Exact dimer ground states of a spin-(½, ½, 1, 1) chain with two dimers per cell

Each cell n ∈ ℤ has spins aₙ, bₙ, cₙ and dₙ of lengths ½, ½, 1 and 1 (ħ = 1), in that order. With Tₙ = aₙ + bₙ and Uₙ = cₙ + dₙ,

H = D + λV, D = Σₙ [0.5 Tₙ² + 0.5 Uₙ²], V = Σₙ [dₙ·Tₙ + 2 dₙ·Uₙ₊₁].

Singlets on these dimers have energy 0. Bracket the range −λ₋ ≤ λ ≤ λ₊ in which no state is lower.

Bounds are rounded outwards (lower ones down, upper ones up). Percentages come from the printed bounds.

If C is a spin, or a sum of spins, outside a dimer of total spin T, and has length at most ℓ, then −r T²/2 ≤ C·T ≤ ℓ T²/2, with r = 1 for ℓ = ½ and ℓ + 1 otherwise, the triplet being the worst case. H ≥ 0 as long as each dimer's term in D pays for its terms in λV.

For λ > 0, the terms of V, grouped by dimer, obey dₙ·Tₙ ≥ −2 Tₙ²/2 and 2 dₙ₋₁·Uₙ ≥ −4 Uₙ²/2, so λ₊ ≥ 1/4. H is also the sum of the translates of

0.5 T₂² + 0.125 U₁² + 0.375 U₂² + λ[d₂·T₂ + 2 d₁·U₂],

which on c₁…d₂ first turns negative at |λ| = 0.4381 for total spin 0, 0.2751 for 1, 0.4299 for 2 and 0.6636 for 3 (and no sooner for any other), so λ₊ ≥ 0.275.

Any state with ⟨λV⟩ < 0 wins once |λ| > ⟨D⟩/|⟨V⟩|. Trial states that gained little or nothing are left out. As a product state that repeats every cell, couple a₁ with b₁ to a singlet, so that ⟨a₁·b₁⟩ = −3/4; couple d₁ with c₂ to a singlet, so that ⟨d₁·c₂⟩ = −2. Per cell this has ⟨D⟩ = 2 and ⟨V⟩ = −4, so λ₊ ≤ 1/2. Matrix-product states of bond dimension χ give λ₊ ≤ 0.8971/2.2285 ≤ 0.4026 (χ = 4), 0.7496/2.0479 ≤ 0.3661 (χ = 8) and 0.7149/2.0267 ≤ 0.3528 (χ = 16). Sharing each term among its copies in a cluster, equally or optimally, gives these lower bounds on λ₊:

best cluster tried of each length | equal shares | optimized | short of 0.3528 by | time
d₁…d₂ | 0.2499 | 0.2499 | 29% | 0.03 s
c₁…d₂ | 0.2499 | 0.275 | 22% | 0.05 s
b₁…d₂ | 0.2499 | 0.275 | 22% | 0.07 s
a₁…d₂ | 0.2499 | 0.275 | 22% | 0.1 s
d₁…d₃ | 0.2499 | 0.324 | 8.2% | 1 s
d₁…a₄ | 0.2499 | 0.324 | 8.2% | 7 s

So 0.324 ≤ λ₊ ≤ 0.3528. The lower bound comes from the row d₁…d₃, and the upper from the state with χ = 16, by separate certificates that are not printed.

For λ < 0, the terms of −V, grouped by dimer, obey −dₙ·Tₙ ≥ −Tₙ²/2 and −2 dₙ₋₁·Uₙ ≥ −2 Uₙ²/2, so λ₋ ≥ 1/2.

As a product state that repeats every cell, couple a₁ with b₁ to a singlet, so that ⟨a₁·b₁⟩ = −3/4; point c₁, d₁ up. Per cell this has ⟨D⟩ = 3 and ⟨V⟩ = 4, so λ₋ ≤ 3/4. The best state of a finite run, with singlets elsewhere, gives λ₋ ≤ 0.6931 on c₁…d₂ (total spin 1). Matrix-product states give λ₋ ≤ 1.5188/2.3938 ≤ 0.6345 (χ = 4), 0.7913/1.4260 ≤ 0.555 (χ = 8), 0.6945/1.2702 ≤ 0.5468 (χ = 16) and 0.6652/1.2208 ≤ 0.5449 (χ = 32). Clusters give these lower bounds on λ₋:

best cluster tried of each length | equal shares | optimized | short of 0.5449 by | time
d₁…d₂ | 0.4999 | 0.4999 | 8.3% | 0.02 s
d₁…a₃ | 0.4999 | 0.4999 | 8.3% | 0.02 s
d₁…b₃ | 0.4999 | 0.4999 | 8.3% | 0.03 s
d₁…c₃ | 0.4999 | 0.4999 | 8.3% | 0.06 s
d₁…d₃ | 0.4999 | 0.511 | 6.2% | 0.9 s
d₁…a₄ | 0.4999 | 0.511 | 6.2% | 4 s

So 0.511 ≤ λ₋ ≤ 0.5449. The lower bound comes from the row d₁…d₃, and the upper from the state with χ = 32, by separate certificates that are not printed.